A bulk exciton with Rashba coupling in both bands

In effective atomic units, H = ½p² + ½(σ_xp_y − σ_yp_x) + 0.4(τ_xp_y − τ_yp_x) − 1/r describes the relative motion at zero total momentum, with Pauli matrices σ and τ for the two carriers and no exchange. Enclose E, the lowest level with J_z = L_z + (σ_z + τ_z)/2 = 0, even parity under x → −x combined with σ_xτ_x and even parity in z, in the 3D continuum.

Bounds are rounded outwards (lower ones down, upper ones up). Gaps and percentages come from the printed numbers.

The mirror parity makes the two helicities equal, so the couplings add. Without the attraction, H₀ has in this sector the lowest band ½p² − √((0.9p_y)² + (0.9p_x)²). Its minimum is at |p| = 0.9, where the energy is E₀ = −0.9²/2 = −0.405. Below, a label (m, spin) stands for its normalized projection on the mirror sector, so that m = 0 with ↑↓ has the spinor (|↑↓⟩ + |↓↑⟩)/√2.

Absorbing the coupling into a matrix gauge field costs at most (0.81 + 0.81)/2, so the diamagnetic inequality gives E ≥ −0.5 − 0.81 = −1.31. Giving 0.26p² to the attraction puts its lowest level in this sector, n = 1, at −0.5/0.52. Then the band of H₀ − 0.26p² starts at −0.9²/0.96 = −0.84375. Together, E ≥ −1.8053. From above, the trial function e^(−λr) with nℓ, m, spin = 1s, 0, ↑↓ has ⟨H⟩ = 0.5λ² − λ, and λ = 1 gives E ≤ −0.5.

To prove E ≥ ε, show that H − ε has no negative eigenvalue. For a share t of the kinetic energy, write H − ε = [t(p² + λ²)/2 − 1/r] + W. The bracket is diagonal in the Sturmians, which are Coulomb functions with the common exponent λ and ⟨1/r⟩ = 1. Its entries are tλn − 1, with n = radial nodes + ℓ + 1, so only the first few are negative. If W ≥ 0, then W ≥ WP(PWP)⁻¹PW for any projector P (Aronszajn), and with P on a few Sturmians that leaves a finite matrix. For one function φ, with w = ⟨s, Wφ⟩ on each Sturmian s, the determinant changes sign, so that one negative eigenvalue is lifted, if ⟨φ, Wφ⟩ + Σw²/(tλn − 1) < 0. Sturmians left out of a table have w = 0.

Take t = 0.47, λ = 1.5 and ε = −1.33. Then the band of H₀ − 0.235p² starts at −0.9²/1.06 = −81/106. That is at least ε + tλ²/2 = −0.80125, so W ≥ 0. For the single Sturmian φ with nℓ, m, spin = 1s, 0, ↑↓,
  Wφ = [0.795/r + 0.205 + ½(σ_xp_y − σ_yp_x) + 0.4(τ_xp_y − τ_yp_x)]φ.
The table has each operator's element between s and φ at λ = 1. By scaling, w is their sum with the weights 0.205/1.5 ≈ 0.13667, 0.5 and 0.4, plus 0.795 for s = φ.
s (nℓ, m, spin) | overlap | σ_xp_y − σ_yp_x | τ_xp_y − τ_yp_x | w | tλn − 1 | w²/(tλn − 1)
1s, 0, ↑↓ | 1 | 0 | 0 | 0.9317 | −0.295 | −2.943
2s, 0, ↑↓ | −√2/2 | 0 | 0 | −0.09664 | 0.41 | 0.02278
2p, 1, ↓↓ | 0 | −1 | −1 | −0.9000 | 0.41 | 1.976
The last column and ⟨φ, Wφ⟩ = 0.9317 add up to −0.013 < 0. That lifts the bracket's only negative entry, so E ≥ −1.33.

A mixture φ = Σ c·s does better, at t = 0.39, λ = 1.5 and ε = −1.118. Then the band of H₀ − 0.195p² starts at −0.9²/1.22 = −81/122. That covers ε + tλ²/2 = −0.67925. With ⟨X⟩ for ⟨s, Xφ⟩ at λ = 1.5,
  w = ⟨s, Wφ⟩ = 0.915·n·c − 0.007⟨1⟩ + 0.5⟨σ_xp_y − σ_yp_x⟩ + 0.4⟨τ_xp_y − τ_yp_x⟩.
s (nℓ, m, spin) | c | ⟨1⟩ | ⟨σ_xp_y − σ_yp_x⟩ | ⟨τ_xp_y − τ_yp_x⟩ | w | tλn − 1 | w²/(tλn − 1)
1s, 0, ↑↓ | 20 | 13.333 | −10.000 | −10.000 | 9.2067 | −0.415 | −204.25
2s, 0, ↑↓ | 0 | −8.6116 | 0 | 0 | 0.060281 | 0.17 | 0.0214
2p, 1, ↓↓ | 10 | 13.3333 | −22.2103 | −22.2103 | −1.7826 | 0.17 | 18.692
3s, 0, ↑↓ | −1 | −2.0000 | 5.7735 | 5.7735 | 2.4652 | 0.755 | 8.0493
3p, 1, ↓↓ | 0 | −6.6667 | 0 | 0 | 0.046667 | 0.755 | 0.00288
3d, 0, ↑↓ | 2 | 4.0000 | −8.1650 | −8.1650 | −1.8865 | 0.755 | 4.7138
4s, 0, ↑↓ | 0 | 1.1547 | 0 | 0 | −0.0080829 | 1.34 | 4.88e-5
4p, 1, ↓↓ | 0 | 0 | 2.3421 | 2.3421 | 2.1079 | 1.34 | 3.3159
4d, 0, ↑↓ | 0 | −1.6330 | 0 | 0 | 0.011431 | 1.34 | 9.75e-5
4f, 1, ↓↓ | 0 | 0 | −3.7947 | −3.7947 | −3.4152 | 1.34 | 8.7042
Here Σ cw = 160.1 and the last column sums to −160.8. Their total is negative, so E ≥ −1.118.

Now P takes all Sturmians with n ≤ N. The upper bound is Rayleigh–Ritz's in the same shells, with its own λ, and both are checked in interval arithmetic.
N | functions | λ | t | lower | upper | gap/binding | seconds, given λ
1 | 1 | 1.6 | 0.45 | −1.32 | −0.50 | 1.2 | 0.008
2 | 3 | 1.5 | 0.41 | −1.151 | −1.027 | 0.18 | 0.008
3 | 6 | 1.5 | 0.39 | −1.1119 | −1.085 | 0.039 | 0.008
5 | 15 | 1.5 | 0.389 | −1.10263 | −1.10195 | 9.8e-4 | 0.01
7 | 28 | 1.5 | 0.389 | −1.1024143 | −1.102399 | 2.2e-5 | 0.01
10 | 55 | 1.5 | 0.38 | −1.102409875 | −1.102409835 | 5.7e-8 | 0.01
The binding energy obeys 0.697409835 ≤ E₀ − E ≤ 0.697409875, and relative gaps use its lower end. The earlier lower bounds fall short of the best upper one by 30% (diamagnetic inequality), 101% (shared kinetic energy), 33% (one-function projection) and 2.2% (mixture).

Perturbation theory from −1/2 adds −0.81 (ℓ = 1) at second order. Its total, −1.310, is below the best lower bound by 30% of the binding energy.

Keeping only the lowest angular momenta, at N = 7 and the same λ, with t searched afresh:
max ℓ | its weight in ψ at N = 10 (uncertified) | lower | upper
0 | 0.6066 | −1.30 | −0.49
1 | 0.3462 | −1.142 | −1.050
2 | 0.0382 | −1.1094 | −1.091
3 | 0.0079 | −1.10335 | −1.1010
4 | 9.4e-4 | −1.10255 | −1.10218

The best Ritz function's moments (uncertified), with the first trial's in brackets, are ⟨1/r⟩ ≈ 1.16 (1.00), ⟨r⟩ ≈ 1.25 (1.50), ⟨σ_xp_y − σ_yp_x⟩ ≈ −1.16 (0), ⟨τ_xp_y − τ_yp_x⟩ ≈ −1.16 (0) and ⟨σ·τ⟩ ≈ 1.00 (1.00).

Other levels, bounded the same way:
sector | level | lower | upper | level − E ≥ | ≤
J_z = 0, odd mirror parity, even in z | 1 | −0.50991 | −0.50990 | 0.59249 | 0.59251
J_z = 1, even in z | 1 | −0.96363 | −0.96362 | 0.13877 | 0.13879
J_z = 2, even in z | 1 | −0.68569 | −0.68566 | 0.41671 | 0.41675

The sector's lowest level of H + g(σ_xp_y − σ_yp_x) is concave in g, and its slope is the mean ⟨σ_xp_y − σ_yp_x⟩. So the chords between lower bounds at ±g and E ≤ −1.102409835 enclose that mean.
g | lower at g | lower at −g | mean ≥ | ≤
0.1 | −1.223268946 | −0.990840667 | −1.209 | −1.115
0.01 | −1.114079568 | −1.090833019 | −1.1670 | −1.1576
0.002 | −1.104736390 | −1.100087070 | −1.1633 | −1.1613